# Decoupling the two spins with squares of Cholesky vectors: 4 electrons in 4 orbitals of Al₃⁺ as a straight chain with spacing 3.45 Å

Al₃⁺, as a straight chain with spacing 3.45 Å. We keep 4 electrons in 4 localized RHF/cc-pVDZ orbitals, and freeze the other 34. Filled in the mean field: 1 = s(Al1), 2 = σ(Al1–Al2–Al3). Empty: 3 = p(Al1), 4 = σ*(Al1–Al2). The exchange integrals (pq|pq) listed below are rounded up, to keep the repulsion positive.

H = Σ h_pq E_pq + ½ Σ (pq|rs) (E_pq E_rs − δ_qr E_ps), where E_pq = a†_p↑ a_q↑ + a†_p↓ a_q↓. It is defined by these rounded integrals, in millihartree, with h_pq = h_qp and (pq|rs) = (qp|rs) = (rs|pq). Any others are zero.
h11 = −1228, h22 = −941, h33 = −985, h44 = −914, h12 = −72, h14 = −45, h24 = −84
(11|11) = 363, (11|22) = 169, (11|33) = 319, (11|44) = 284, (22|22) = 247, (22|33) = 164, (22|44) = 207, (33|33) = 314, (33|44) = 253, (44|44) = 275
(12|12) = 13, (13|13) = 69, (14|14) = 52, (23|23) = 5, (24|24) = 46, (34|34) = 15
(11|12) = 6, (11|14) = −9, (11|24) = 66, (22|12) = 12, (22|14) = 30, (22|24) = −26, (33|12) = 11, (33|14) = 7, (33|24) = 54, (44|12) = 14, (44|14) = 13, (44|24) = 33
(12|14) = 23, (12|24) = 6, (13|23) = 5, (13|34) = 7, (14|24) = −1, (23|34) = 8

Proved bounds are rounded outwards, and the gaps between them come from the printed numbers. Means, estimates and other approximate numbers below are rounded one at a time, so a list of them can miss its exact total in the last digit, and one that shows as zero may just be small. The bounds and gains that are used to compare choices come from unrounded coefficients, so a proof with rounded ones can differ from them. Choices that are combined are tuned again together, so their gains do not simply add.

The aim is to bound the lowest energy E of 4 electrons from below. Every level has a state with two electrons of each spin. One spin then has 6 states, against 36 for both together. So the plan is to pay for the repulsion between opposite spins with squares, and to solve what is left for each spin exactly.

## A trial state

H is small enough to diagonalize numerically, so we use the ground state and its energy to choose a short trial state, allowing up to seven configurations and 26 determinants in all. For an upper bound, mix these configurations, where |2200⟩ means a†_1↑ a†_1↓ a†_2↑ a†_2↓ acting on the vacuum, and so on:
φ1 = |2200⟩
φ2 = |0220⟩
φ3 = |2002⟩
φ4 = |0202⟩
φ5 = |0022⟩
The determinant |2200⟩ has the energy −2·1228 − 2·941 + 363 + 247 + 4·169 − 2·13 = −3078. By the Slater–Condon rules, the lower triangle of ⟨φi|H + 3078|φj⟩ is
φ1: 0
φ2: 69, 433
φ3: 46, 0, 464
φ4: 52, 15, 13, 626
φ5: 0, 46, 69, 5, 851
Take ψ = 50 φ1 − 8 φ2 − 5 φ3 − 4 φ4 + φ5. Then ⟨ψ|H + 3078|ψ⟩ = −48807 and ⟨ψ|ψ⟩ = 2606, so E ≤ −3078 − 48807/2606 ≤ −3096.7.

## The repulsion between the spins

For one spin, let δn1 be the occupation of orbital 1 less its value in φ1, let T12 = a†_1 a_2 + a†_2 a_1, and so on, and let X_pq be δn_p for p = q and T_pq for p < q. Then
H = −948 + H↑ + H↓ + C, with C = Σ (pq|rs) X_pq↑ X_rs↓.
Here H↑ has all the terms that act only on up electrons, along with the mean field of the down electrons in φ1, and likewise H↓. Eliminate δn4, since the δn add up to zero, and factorize C by Cholesky's method, each time taking the largest remaining diagonal element among the T that excite φ1. With the vectors rounded, and their weights lowered to keep the rest positive,
C = 68 L1↑ L1↓ + 51 L2↑ L2↓ + 45 L3↑ L3↓ + 4 L4↑ L4↓ + C′
L1 = T13 + 0.07 T23 + 0.1 T34
L2 = T14 − 0.42 δn1 + 0.33 δn2 − 0.12 δn3 + 0.44 T12 − 0.02 T24
L3 = T24 + 0.71 δn1 − 1.28 δn2 + 0.45 δn3 + 0.14 T12
L4 = T23 + 0.05 T13 + 1.61 T34
Exact elimination shows that the matrix of C′ is positive too, so C′ is a sum of more such terms.

## The plain squares

The square (L↑ + L↓)² shows that L↑ L↓ ≥ −½ L↑² − ½ L↓². Using this for every term cancels the repulsion within each spin too, and leaves each spin the one-electron operator
F = −1151 − 412.5 δn1 − 264.5 δn2 − 220.5 δn3 − 126 δn4 − 47 T12 − 11.5 T14 − 23 T24
Its lowest eigenvalue, rounded down and checked in exact arithmetic, gives Onsager's bound, E ≥ −948 − 2·1154.8 = −3257.6, which is about 160.9 below the upper bound. In φ1, each T_ia from a filled to an empty orbital has ⟨T_ia²⟩ = 1, so these squares have the mean Σ (ia|ia) = 69 + 52 + 5 + 46 = 172.

## Squares that nearly vanish

Let A be the anti-Hermitian partner of L, with a†_i a_a − a†_a a_i in place of each such T_ia, and no other terms. Then L + A annihilates φ1. For any w > 0 and any y,
w |L↑ + y A↑ + L↓/4w|² = ½ L↑ L↓ + w |L↑ + y A↑|² + L↓²/16w,
where |B|² = B†B, and the same square with the spins exchanged pays for the other half. The plain square has w = ¼ and y = 0. With y near 1, a larger w lowers φ1 less, but lowers the state that L excites more. Suppose that L has the weight K, and that the state excited by its first T lies Δ above φ1 in F. If nothing else mattered, the best values would be w = √(Δ² + K²)/4K and y = Δ/√(Δ² + K²), and would raise the bound by K + Δ − √(Δ² + K²).

That estimate takes each vector alone, and ignores all other states and terms. The last column is what each really adds to those above it, with every w and y tuned (computed, not proved).

| vector | K | Δ | estimated w | estimated gain | computed gain |
| --- | --- | --- | --- | --- | --- |
| L1 | 68 | 192 | 0.7 | 56.3 | 49.8 |
| L2 | 51 | 286.5 | 1.4 | 46.5 | 28.9 |
| L3 | 45 | 138.5 | 0.8 | 37.9 | 17.3 |
| L4 | 4 | 44 | 2.8 | 3.8 | 0.3 |

Treat L1, L2 and L3, and keep the plain squares for the rest. Each spin is then left with the matrix F − Σ K (w |L + y A|² + L²/16w − ½ L²). Rounding can spoil the best w and y, so for a proof we tune them three times, with different safety margins, and keep the best rounded set.
Tuning gives (w, y) = (0.3, 0.56) for L1, (w, y) = (0.52, 0.98) for L2 and (w, y) = (0.27, 1.15) for L3. With one spin's occupations written in a row, the diagonal elements of its matrix are then about
1100: −1104, 1010: −1091, 0110: −979, 1001: −1043, 0101: −952, 0011: −979
Its lowest eigenvector has a weight of about 0.94 on the mean field, and its lowest eigenvalue is at least −1106.9. So E ≥ −948 − 2·1106.9 = −3161.8.

The lower bound is at most 65.1 below the upper bound. Evaluating each nonnegative part in ψ shows where that slack lies.

| part | slack |
| --- | --- |
| the squares for L1 | 17.4 |
| the squares for L2 | 6.6 |
| the squares for L3 | 15.4 |
| the plain squares for the rest of C | 10.4 |
| each spin's matrix, above its lowest eigenvalue | 15.3 |

## Recentring

Each spin can now move away from the mean field without paying for the repulsion between the two spins' displacements. To make it pay, measure each X from a new centre x. Then
C = Σ (pq|rs) [(X↑ − x)_pq (X↓ − x)_rs + x_pq (X↑ + X↓ − x)_rs].
Treat the first term as before, with the same A, and give each spin its own linear term and half of the constant. The best centres are the means of the X in the lowest state, or mixture of states, that results.

In the present eigenvector, the largest means are about 0.06 for δn4, −0.09 for T14 and 0.46 for T24. With every vector treated, and the centres tuned to suit, going back to the plain square would lose about 1.0 for L4 (computed, not proved). So treat the same vectors as before. For that choice, a numerical search leads to the centres −0.06 for δn1, −0.12 for δn2, 0.17 for δn3, 0.01 for δn4, 0.15 for T12, −0.03 for T14 and −0.08 for T24.
Tuning gives (w, y) = (0.51, 0.88) for L1, (w, y) = (0.73, 0.99) for L2 and (w, y) = (0.42, 0.92) for L3. With one spin's occupations written in a row, the diagonal elements of its matrix are then about
1100: −1091, 1010: −1061, 0110: −1041, 1001: −1033, 0101: −1017, 0011: −1077
Its lowest eigenvector has a weight of about 1.00 on the mean field, and its lowest eigenvalue is at least −1091.3. So E ≥ −948 − 2·1091.3 = −3130.6.

The lower bound is at most 33.9 below the upper bound. Evaluating each nonnegative part in ψ shows where that slack lies.

| part | slack |
| --- | --- |
| the squares for L1 | 2.6 |
| the squares for L2 | 3.9 |
| the squares for L3 | 9.6 |
| the plain squares for the rest of C | 13.0 |
| each spin's matrix, above its lowest eigenvalue | 4.7 |
| rounding of the total and of the rows above | 0.1 |

## Result

So −3130.6 ≤ E ≤ −3096.7 is proved for this Hamiltonian. The window is 33.9 millihartree wide, against the 18.7 by which the upper bound lies below the mean-field determinant. Diagonalizing in floating point gives E ≈ −3097.4, which isn't part of the proof.

# The same method for 6 electrons in 5 orbitals of methanethiol with its H3–C–S–H6 dihedral at 90°

Methanethiol (CH₄S, SMILES CS), turned about its C–S bond so that the dihedral H3–C–S–H6 is 90° (from 61°). Bond lengths in Å: C–S 1.82; C–H5 1.09. We keep 6 electrons in 5 localized RHF/6-31G* orbitals, and freeze the other 20. Filled in the mean field: 1 = σ(C–S), 2 = σ(C–H5), 3 = p(S). Empty: 4 = σ*(C–S), 5 = σ*(C–H5). The exchange integrals (pq|pq) listed below are rounded up, to keep the repulsion positive.

H = Σ h_pq E_pq + ½ Σ (pq|rs) (E_pq E_rs − δ_qr E_ps), where E_pq = a†_p↑ a_q↑ + a†_p↓ a_q↓. It is defined by these rounded integrals, in millihartree, with h_pq = h_qp and (pq|rs) = (qp|rs) = (rs|pq). Any others are zero.
h11 = −2797, h22 = −2590, h33 = −2035, h44 = −2045, h55 = −1695, h12 = −145, h13 = 15, h14 = −96, h15 = −44, h23 = 30, h24 = −82, h25 = −196, h34 = −3, h35 = 10, h45 = −45
(11|11) = 613, (11|22) = 382, (11|33) = 386, (11|44) = 521, (11|55) = 382, (22|22) = 696, (22|33) = 228, (22|44) = 389, (22|55) = 637, (33|33) = 464, (33|44) = 365, (33|55) = 225, (44|44) = 498, (44|55) = 390, (55|55) = 635
(12|12) = 16, (13|13) = 25, (14|14) = 127, (15|15) = 15, (23|23) = 1, (24|24) = 20, (25|25) = 156, (34|34) = 19, (35|35) = 2, (45|45) = 20
(11|12) = 20, (11|14) = 30, (11|15) = 6, (11|23) = −7, (11|24) = 27, (11|25) = 81, (11|35) = −3, (11|45) = 6, (22|12) = 17, (22|13) = −8, (22|14) = 106, (22|15) = 24, (22|23) = 6, (22|24) = 6, (22|25) = −1, (22|34) = 1, (22|35) = −11, (22|45) = 9, (33|12) = 5, (33|14) = −74, (33|15) = −1, (33|23) = −3, (33|24) = 16, (33|25) = 24, (33|35) = 8, (33|45) = 4, (44|12) = 14, (44|14) = 45, (44|15) = 3, (44|23) = −4, (44|24) = 18, (44|25) = 88, (44|35) = −1, (55|12) = 11, (55|13) = −5, (55|14) = 110, (55|15) = 17, (55|23) = 5, (55|24) = 1, (55|25) = −16, (55|35) = −11, (55|45) = 2
(12|13) = −4, (12|14) = 8, (12|15) = 13, (12|23) = −1, (12|24) = 15, (12|25) = 8, (12|34) = 1, (12|45) = 14, (13|15) = −4, (13|23) = −1, (13|24) = −2, (13|25) = 2, (13|34) = −18, (13|35) = −1, (13|45) = −3, (14|15) = 3, (14|25) = 43, (14|35) = −6, (14|45) = −3, (15|24) = 13, (15|25) = −5, (15|45) = 16, (23|24) = −1, (23|25) = −4, (23|34) = 1, (24|25) = 6, (24|45) = 17, (25|34) = −1, (25|35) = 3, (25|45) = −6, (34|35) = 1, (34|45) = 1

The aim is to bound the lowest energy E of 6 electrons from below. Every level has a state with three electrons of each spin. One spin then has 10 states, against 100 for both together.

## A trial state

H is small enough to diagonalize numerically, so we use the ground state and its energy to choose a short trial state, allowing up to seven configurations and 26 determinants in all. For an upper bound, mix these configurations, where |↑↓2↑↓⟩ means a†_1↑ a†_2↓ a†_3↑ a†_3↓ a†_4↑ a†_5↓ acting on the vacuum, and so on:
φ1 = |22200⟩
φ2 = |20202⟩
φ3 = |02220⟩
φ4 = |↑↑2↓↓⟩ + |↑↓2↑↓⟩ − 2|↑↓2↓↑⟩ − 2|↓↑2↑↓⟩ + |↓↑2↓↑⟩ + |↓↓2↑↑⟩
φ5 = |22020⟩
φ6 = |00222⟩
φ7 = |20220⟩
The determinant |22200⟩ has the energy −2·2797 − 2·2590 − 2·2035 + 613 + 696 + 464 + 4·382 + 4·386 + 4·228 − 2·16 − 2·25 − 2·1 = −9171. By the Slater–Condon rules, the lower triangle of ⟨φi|H + 9171|φj⟩ is
φ1: 0
φ2: 156, 1717
φ3: 127, 0, 1337
φ4: −258, −174, −174, 19494
φ5: 19, 0, 25, 0, 956
φ6: 0, 127, 156, −258, 0, 3056
φ7: 20, 20, 16, 84, 1, 15, 1738
Take ψ = 100 φ1 − 9 φ2 − 9 φ3 + φ4 − 2 φ5 + φ6 − φ7. Then ⟨ψ|H + 9171|ψ⟩ = −295106 and ⟨ψ|ψ⟩ = 10180, so E ≤ −9171 − 295106/10180 ≤ −9199.9.

## The repulsion between the spins

For one spin, let δn1 be the occupation of orbital 1 less its value in φ1, let T12 = a†_1 a_2 + a†_2 a_1, and so on, and let X_pq be δn_p for p = q and T_pq for p < q. Then
H = −3765 + H↑ + H↓ + C, with C = Σ (pq|rs) X_pq↑ X_rs↓.
Eliminate δn5, since the δn add up to zero, and factorize C by Cholesky's method, each time taking the largest remaining diagonal element among the T that excite φ1. Stop when that element is 2 millihartree or less. With the vectors rounded, and their weights lowered to keep the rest positive,
C = 153 L1↑ L1↓ + 113 L2↑ L2↓ + 19 L3↑ L3↓ + 18 L4↑ L4↓ + 6 L5↑ L5↓ + C′
L1 = T25 + 0.62 δn1 + 0.1 δn2 + 0.26 δn3 + 0.67 δn4 + 0.05 T12 + 0.01 T13 + 0.28 T14 − 0.03 T15 − 0.03 T23 + 0.04 T24 − 0.01 T34 + 0.02 T35 − 0.04 T45
L2 = T14 − 0.93 δn1 − 0.07 δn2 − 1.7 δn3 − 0.81 δn4 + 0.05 T12 + 0.04 T15 + 0.01 T23 − 0.01 T24 − 0.06 T35 − 0.01 T45
L3 = T24 + 1.07 δn1 + 0.22 δn2 + 0.58 δn3 + 0.61 δn4 + 0.75 T12 − 0.1 T13 − 0.03 T14 + 0.67 T15 − 0.04 T23 − 0.01 T25 − 0.01 T35 + 0.87 T45
L4 = T34 + 0.05 δn1 + 0.06 δn2 + 0.02 δn3 + 0.05 δn4 + 0.06 T12 − 0.95 T13 + 0.02 T14 + 0.05 T23 + 0.03 T25 + 0.05 T35 + 0.05 T45
L5 = T15 − 2.86 δn1 + 0.81 δn2 − 2.68 δn3 − 2.44 δn4 + 0.56 T12 − 0.44 T13 + 0.02 T14 + 0.05 T23 + 0.08 T24 − 0.05 T25 − 0.01 T34 + 0.08 T35 + 0.78 T45
Exact elimination shows that the matrix of C′ is positive too, so C′ is a sum of more such terms.

## The plain squares

The square (L↑ + L↓)² shows that L↑ L↓ ≥ −½ L↑² − ½ L↓². Using this for every term cancels the repulsion within each spin too, and leaves each spin the one-electron operator
F = −2872.5 − 433 δn1 − 422.5 δn2 − 134.5 δn3 + 163 δn4 + 379 δn5 − 76.5 T12 − 0.5 T13 − 16 T14 + 0.5 T15 + 21 T23 + 2.5 T24 + 5.5 T25 − 0.5 T34 + 3 T35 − 13 T45
Its lowest eigenvalue, rounded down and checked in exact arithmetic, gives Onsager's bound, E ≥ −3765 − 2·2873.1 = −9511.2, which is about 311.3 below the upper bound. In φ1, each T_ia from a filled to an empty orbital has ⟨T_ia²⟩ = 1, so these squares have the mean Σ (ia|ia) = 127 + 15 + 20 + 156 + 19 + 2 = 339.

## Squares that nearly vanish

The last column is what each really adds to those above it, with every w and y tuned (computed, not proved).

| vector | K | Δ | estimated w | estimated gain | computed gain |
| --- | --- | --- | --- | --- | --- |
| L1 | 153 | 801.5 | 1.3 | 138.5 | 144.4 |
| L2 | 113 | 596 | 1.3 | 102.4 | 92.5 |
| L3 | 19 | 585.5 | 7.7 | 18.7 | 25.5 |
| L4 | 18 | 297.5 | 4.1 | 17.5 | 19.9 |
| L5 | 6 | 812 | 33.8 | 6.0 | 5.1 |

Treat L1, L2, L3, L4 and L5, and keep the plain squares for the rest.
Tuning gives (w, y) = (1.04, 0.93) for L1, (w, y) = (0.87, 0.97) for L2, (w, y) = (1.49, 1.08) for L3, (w, y) = (1.29, 1.03) for L4 and (w, y) = (0.86, 1.01) for L5. With one spin's occupations written in a row, the lowest diagonal elements of its matrix are then about
11100: −2729, 11010: −2676, 10110: −2512, 01110: −2633, 10101: −2568, 10011: −2586, 01011: −2525, 00111: −2586
Its lowest eigenvector has a weight of about 1.00 on the mean field, and its lowest eigenvalue is at least −2729.5. So E ≥ −3765 − 2·2729.5 = −9224.

The lower bound is at most 24.1 below the upper bound.

| part | slack |
| --- | --- |
| the squares for L1 | 1.9 |
| the squares for L2 | 3.1 |
| the squares for L3 | 2.8 |
| the squares for L4 | 1.6 |
| the squares for L5 | 1.1 |
| the plain squares for the rest of C | 9.5 |
| each spin's matrix, above its lowest eigenvalue | 4.0 |
| rounding of the total and of the rows above | 0.1 |

We also tried measuring each X in the squares from a new centre, found by a numerical search. A proof with the new centres doesn't raise the bound, so keep the simpler one.

## Result

So −9224.0 ≤ E ≤ −9199.9 is proved for this Hamiltonian. The window is 24.1 millihartree wide, against the 28.9 by which the upper bound lies below the mean-field determinant. Diagonalizing in floating point gives E ≈ −9200.6, which isn't part of the proof.

# The same method for the π electrons of acrolein with its C2–H7 bond stretched to 1.25 Å

Acrolein (C₃H₄O, SMILES C=CC=O, with its heavy atoms numbered from the left), with its C2–H7 bond stretched from 1.08 to 1.25 Å. Bond lengths in Å: C1–C2 1.33; C3–O 1.20. We keep 4 electrons in 4 delocalized RHF/6-31G* orbitals, named by their main parts, and freeze the other 26. Filled in the mean field: 1 = p(C2) + p(C3) + p(O), 2 = p(C1) + p(C2) − p(O). Empty: 3 = p(C1) − p(C2) − p(C3) + p(O), 4 = p(C1) − p(C2) + p(C3) − p(O). The exchange integrals (pq|pq) listed below are rounded up, to keep the repulsion positive.

H = Σ h_pq E_pq + ½ Σ (pq|rs) (E_pq E_rs − δ_qr E_ps), where E_pq = a†_p↑ a_q↑ + a†_p↓ a_q↓. It is defined by these rounded integrals, in units of 5 millihartree, with h_pq = h_qp and (pq|rs) = (qp|rs) = (rs|pq). Any others are zero.
h11 = −305, h22 = −257, h33 = −222, h44 = −198, h12 = 10, h13 = 2, h14 = 4, h23 = 19, h24 = 6, h34 = 18
(11|11) = 99, (11|22) = 57, (11|33) = 73, (11|44) = 74, (22|22) = 79, (22|33) = 70, (22|44) = 72, (33|33) = 76, (33|44) = 76, (44|44) = 83
(12|12) = 16, (13|13) = 18, (14|14) = 14, (23|23) = 18, (24|24) = 15, (34|34) = 28
(11|12) = −20, (11|13) = 7, (11|14) = −4, (11|23) = −16, (11|24) = 1, (11|34) = −25, (22|12) = 9, (22|13) = −1, (22|14) = −3, (22|23) = 4, (22|24) = −4, (22|34) = 14, (33|12) = −1, (33|14) = 1, (33|24) = 1, (33|34) = −2, (44|12) = 2, (44|13) = −7, (44|14) = 2, (44|23) = −5, (44|24) = −8, (44|34) = −2
(12|13) = −9, (12|14) = 4, (12|23) = 8, (12|24) = −6, (12|34) = 17, (13|14) = −11, (13|23) = −1, (13|24) = 10, (13|34) = −1, (14|23) = 7, (14|34) = −3, (23|24) = 8, (23|34) = 12, (24|34) = −3

The aim is to bound the lowest energy E of 4 electrons from below. Every level has a state with two electrons of each spin. One spin then has 6 states, against 36 for both together.

## A trial state

H is small enough to diagonalize numerically, so we use the ground state and its energy to choose a short trial state, allowing up to seven configurations and 26 determinants in all. For an upper bound, mix these configurations, where |02↑↓⟩ means a†_2↑ a†_2↓ a†_3↑ a†_4↓ acting on the vacuum, and so on:
φ1 = |2200⟩
φ2 = |2020⟩
φ3 = |↑↓↑↓⟩ − |↑↓↓↑⟩ − |↓↑↑↓⟩ + |↓↑↓↑⟩
φ4 = |0220⟩
φ5 = |02↑↓⟩ − |02↓↑⟩
φ6 = |20↑↓⟩ − |20↓↑⟩
φ7 = |2002⟩
The determinant |2200⟩ has the energy −2·305 − 2·257 + 99 + 79 + 4·57 − 2·16 = −750. By the Slater–Condon rules, the lower triangle of ⟨φi|H + 750|φj⟩ is
φ1: 0
φ2: 18, 127
φ3: −34, 54, 806
φ4: 18, 16, 48, 191
φ5: −22, 0, 82, 72, 500
φ6: 16, −46, −34, 0, 32, 370
φ7: 15, 28, 48, 0, 0, −46, 194
Take ψ = 100 φ1 − 15 φ2 + 5 φ3 − 11 φ4 + 5 φ5 − 7 φ6 − 8 φ7. Then ⟨ψ|H + 750|ψ⟩ = −104830 and ⟨ψ|ψ⟩ = 10658, so E ≤ −750 − 104830/10658 ≤ −759.83.

## The repulsion between the spins

For one spin, let δn1 be the occupation of orbital 1 less its value in φ1, let T12 = a†_1 a_2 + a†_2 a_1, and so on, and let X_pq be δn_p for p = q and T_pq for p < q. Then
H = −292 + H↑ + H↓ + C, with C = Σ (pq|rs) X_pq↑ X_rs↓.
Eliminate δn4, since the δn add up to zero, and factorize C by Cholesky's method, each time taking the largest remaining diagonal element among the T that excite φ1. With the vectors rounded, and their weights lowered to keep the rest positive,
C = 17.9 L1↑ L1↓ + 17.7 L2↑ L2↓ + 5.2 L3↑ L3↓ + 3.3 L4↑ L4↓ + C′
L1 = T13 + 0.78 δn1 + 0.33 δn2 + 0.39 δn3 − 0.5 T12 − 0.61 T14 − 0.06 T23 + 0.56 T24 − 0.06 T34
L2 = T23 − 0.57 δn1 + 0.52 δn2 + 0.3 δn3 + 0.42 T12 + 0.35 T14 + 0.48 T24 + 0.67 T34
L3 = T24 + 1.13 δn1 − 0.7 δn2 + 0.48 δn3 − 0.86 T12 + 0.59 T14 + 0.02 T23 − 1.52 T34
L4 = T14 + 0.77 δn1 − 0.74 δn2 − 0.02 δn3 − 0.42 T12 − 0.02 T13 + 0.03 T23 + 0.02 T24 − 0.93 T34
Exact elimination shows that the matrix of C′ is positive too, so C′ is a sum of more such terms.

## The plain squares

The square (L↑ + L↓)² shows that L↑ L↓ ≥ −½ L↑² − ½ L↓². Using this for every term cancels the repulsion within each spin too, and leaves each spin the one-electron operator
F = −261.5 − 66.5 δn1 − 49 δn2 − 6 δn3 + 24 δn4 − 6 T12 + 8 T13 − 5.5 T14 − T23 − 2 T24 − 0.5 T34
Its lowest eigenvalue, rounded down and checked in exact arithmetic, gives Onsager's bound, E ≥ −292 − 2·262.97 = −817.94, which is about 58.11 below the upper bound. In φ1, each T_ia from a filled to an empty orbital has ⟨T_ia²⟩ = 1, so these squares have the mean Σ (ia|ia) = 18 + 14 + 18 + 15 = 65.

## Squares that nearly vanish

The last column is what each really adds to those above it, with every w and y tuned (computed, not proved).

| vector | K | Δ | estimated w | estimated gain | computed gain |
| --- | --- | --- | --- | --- | --- |
| L1 | 17.9 | 60.5 | 0.9 | 15.31 | 21.03 |
| L2 | 17.7 | 43 | 0.7 | 14.20 | 17.01 |
| L3 | 5.2 | 73 | 3.5 | 5.02 | 3.50 |
| L4 | 3.3 | 90.5 | 6.9 | 3.24 | 2.70 |

Treat L1, L2, L3 and L4, and keep the plain squares for the rest.
Tuning gives (w, y) = (0.42, 0.92) for L1, (w, y) = (0.37, 0.87) for L2, (w, y) = (0.43, 0.8) for L3 and (w, y) = (0.51, 1.12) for L4. With one spin's occupations written in a row, the diagonal elements of its matrix are then about
1100: −239.6, 1010: −234.0, 0110: −220.9, 1001: −201.5, 0101: −187.6, 0011: −201.6
Its lowest eigenvector has a weight of about 0.74 on the mean field, and its lowest eigenvalue is at least −240.85. So E ≥ −292 − 2·240.85 = −773.7.

The lower bound is at most 13.87 below the upper bound.

| part | slack |
| --- | --- |
| the squares for L1 | 3.32 |
| the squares for L2 | 2.00 |
| the squares for L3 | 1.94 |
| the squares for L4 | 0.96 |
| the plain squares for the rest of C | 1.29 |
| each spin's matrix, above its lowest eigenvalue | 4.35 |
| rounding of the total and of the rows above | 0.01 |

## Recentring

Each spin can now move away from the mean field without paying for the repulsion between the two spins' displacements. To make it pay, measure each X from a new centre x.

In the present eigenvector, the largest means are about 0.25 for δn3, −0.51 for T13 and 0.69 for T23. A numerical search leads to the centres −0.04 for δn1, −0.12 for δn2, 0.16 for δn3, 0.14 for T12, 0.01 for T13, −0.01 for T14, −0.02 for T23, 0.01 for T24 and −0.05 for T34.
Tuning gives (w, y) = (0.52, 0.85) for L1, (w, y) = (0.4, 0.85) for L2, (w, y) = (0.47, 0.98) for L3 and (w, y) = (0.56, 1) for L4. With one spin's occupations written in a row, the diagonal elements of its matrix are then about
1100: −238.7, 1010: −234.5, 0110: −224.0, 1001: −204.4, 0101: −189.7, 0011: −208.8
Its lowest eigenvector has a weight of about 0.04 on the mean field, and its lowest eigenvalue is at least −238.9. So E ≥ −292 − 2·238.9 = −769.8.

The lower bound is at most 9.97 below the upper bound.

| part | slack |
| --- | --- |
| the squares for L1 | 2.54 |
| the squares for L2 | 1.66 |
| the squares for L3 | 1.70 |
| the squares for L4 | 0.86 |
| the plain squares for the rest of C | 1.41 |
| each spin's matrix, above its lowest eigenvalue | 1.79 |
| rounding of the total and of the rows above | 0.01 |

## Result

So −769.80 ≤ E ≤ −759.83 is proved for this Hamiltonian. The window is 9.97 wide (about 50 millihartree), against the 9.83 by which the upper bound lies below the mean-field determinant. Diagonalizing in floating point gives E ≈ −761.61, which isn't part of the proof.